Completing the square for an oscillator with a non-polynomial term in three dimensions

(a) A particle in three dimensions has H = −∇² + V with V = r² − 6/(1 + r²)² (ħ²/2m = 1). E₀ is its lowest energy. Bound E₀ from below by factorizing H, and from above by a trial state.
(b) As in (a), with V = 4r² − 6/(1 + r²)².

Bounds are rounded outwards (lower ones down, upper ones up). Gaps, and the percentages by which bounds miss, come from the rounded numbers as printed.

(a) The ground state has no node, so work among radial states. Here ∇²ψ = ψ″ + 2ψ′/r, with weight r². Put y = 1/(1 + r²) ∈ (0, 1], so that y′ = −2ry², r² = 1/y − 1 and V = 1/y − 1 − 6y².

For real W(r), integrating ‖ψ′ + Wψ‖² by parts gives H = A†A + U, with A = d/dr + W and U = V + div W − W², where div W = W′ + 2W/r. As A†A ≥ 0, E₀ ≥ inf U, and a number lies under U if the difference can be written with no negative term.

With W = ary, U = 1/y − 1 + (a − a²)y + (a² + 2a − 6)y², and inf U is largest near a = 2.62. For W = 3ry,
  div W = 3y + 6y² and W² = 9y − 9y²
  U = 1/y − 1 − 6y + 9y²
  y(U − 1/5) = 1 − 6y/5 − 6y² + 9y³ = 9y(y − 1/2)² + 3(y − 23/40)² + 13/1600 ≥ 0
so E₀ ≥ 1/5 = 0.2.

With W = r(a + by), U = (1 − a²)/y + a² − 2ab + 3a − 1 + (2ab − b² + b)y + (b² + 2b − 6)y², and inf U is largest near a = 0.894 and b = 1.44. For W = r(9/10 + 36y/25),
  div W = 27/10 + 36y/25 + 72y²/25 and W² = 81/(100y) + 891/500 − 324y/625 − 1296y²/625
  U = 19/(100y) − 41/500 + 1224y/625 − 654y²/625
  y(U − 201/200) = 19/100 − 1087y/1000 + 1224y²/625 − 654y³/625 = (y − 5/12)²(679/625 − 654y/625) + 1/720 ≥ 0
so E₀ ≥ 201/200 = 1.005.

Upper bound. The mean energy of any trial state is at least E₀. The state ψ = y^a has ⟨yⁿ⁺¹⟩/⟨yⁿ⟩ = (4a + 2n − 3)/(2(2a + n)), and kinetic energy 3a(4a − 3)/(2(2a + 1)). So ⟨H⟩ = 3a(4a − 3)/(2(2a + 1)) + 2(2a − 1)/(4a − 5) − 1 − 3(4a − 1)(4a − 3)/(4a(2a + 1)), which has a minimum near a = 1.97, and a = 2 gives E₀ ≤ 3 + 2 − 1 − 21/8 = 11/8 = 1.375.

A more flexible state does better. Take ψ = (1 − 2y/3)φ with φ = y^(5/2), so that ψ′/φ = r(14y²/3 − 5y). Averaging over the normalized φ², ⟨yⁿ⁺¹⟩/⟨yⁿ⟩ = (2n + 7)/(2(n + 5)), so ⟨1/y⟩ = 8/5, ⟨y⟩ = 7/10, ⟨y²⟩ = 21/40, ⟨y³⟩ = 33/80 and ⟨y⁴⟩ = 429/1280. Then
  norm = ⟨1 − 4y/3 + 4y²/9⟩ = 1 − 14/15 + 7/30 = 3/10
  kinetic = ⟨25y − 215y²/3 + 616y³/9 − 196y⁴/9⟩ = 35/2 − 301/8 + 847/30 − 7007/960 = 259/320
  potential = ⟨1/y − 7/3 + 16y/9 − 58y²/9 + 8y³ − 8y⁴/3⟩ = 8/5 − 7/3 + 56/45 − 203/60 + 33/10 − 143/160 = −671/1440
and E₀ ≤ (259/320 − 671/1440)/(3/10) = 989/864 < 1.145.

So 1.005 ≤ E₀ ≤ 1.145, a gap of 2.0% of the zero-point energy (7.04). Numerically (uncertified) E₀ ≈ 1.0409. On the same scale the lower bounds 0.200 and 1.005 miss it by 12% and 0.51%, and the upper bounds 1.375 and 1.145 by 4.7% and 1.5%. In the numerical state, and for the last W, ⟨A†A⟩ makes up 1% of E₀ − 201/200 and ⟨U − 201/200⟩ the other 99%.

(b) Put y = 1/(1 + r²) ∈ (0, 1], so that y′ = −2ry², r² = 1/y − 1 and V = 4/y − 4 − 6y².

With W = ary, U = 4/y − 4 + (a − a²)y + (a² + 2a − 6)y², and inf U is largest near a = 3.51. For W = 4ry,
  div W = 4y + 8y² and W² = 16y − 16y²
  U = 4/y − 4 − 12y + 18y²
  y(U − 15/8) = 4 − 47y/8 − 12y² + 18y³ = 18y(y − 5/8)² + (21/2)(y − 59/96)² + 209/6144 ≥ 0
so E₀ ≥ 15/8 > 1.87.

Upper bound. The state ψ = y^a has ⟨yⁿ⁺¹⟩/⟨yⁿ⟩ = (4a + 2n − 3)/(2(2a + n)), and kinetic energy 3a(4a − 3)/(2(2a + 1)). So ⟨H⟩ = 3a(4a − 3)/(2(2a + 1)) + 8(2a − 1)/(4a − 5) − 4 − 3(4a − 1)(4a − 3)/(4a(2a + 1)), which has a minimum near a = 2.50, and a = 5/2 gives E₀ ≤ 35/8 + 32/5 − 4 − 63/20 = 29/8 < 3.63.

A more flexible state does better. Take ψ = (1 − 2y/3)φ with φ = y³, so that ψ′/φ = r(16y²/3 − 6y). Averaging over the normalized φ², ⟨yⁿ⁺¹⟩/⟨yⁿ⟩ = (2n + 9)/(2(n + 6)), so ⟨1/y⟩ = 10/7, ⟨y⟩ = 3/4, ⟨y²⟩ = 33/56, ⟨y³⟩ = 429/896 and ⟨y⁴⟩ = 715/1792. Then
  norm = ⟨1 − 4y/3 + 4y²/9⟩ = 1 − 1 + 11/42 = 11/42
  kinetic = ⟨36y − 100y² + 832y³/9 − 256y⁴/9⟩ = 27 − 825/14 + 1859/42 − 715/63 = 62/63
  potential = ⟨4/y − 28/3 + 64y/9 − 70y²/9 + 8y³ − 8y⁴/3⟩ = 40/7 − 28/3 + 16/3 − 55/12 + 429/112 − 715/672 = −23/224
and E₀ ≤ (62/63 − 23/224)/(11/42) = 1777/528 < 3.37.

So 1.87 ≤ E₀ ≤ 3.37, a gap of 16% of the zero-point energy (9.25). Numerically (uncertified) E₀ ≈ 3.246. On the same scale the lower bound misses it by 15%, and the upper bounds 3.63 and 3.37 by 4.2% and 1.3%. In the numerical state, ⟨A†A⟩ makes up 15% of E₀ − 15/8 and ⟨U − 15/8⟩ the other 85%.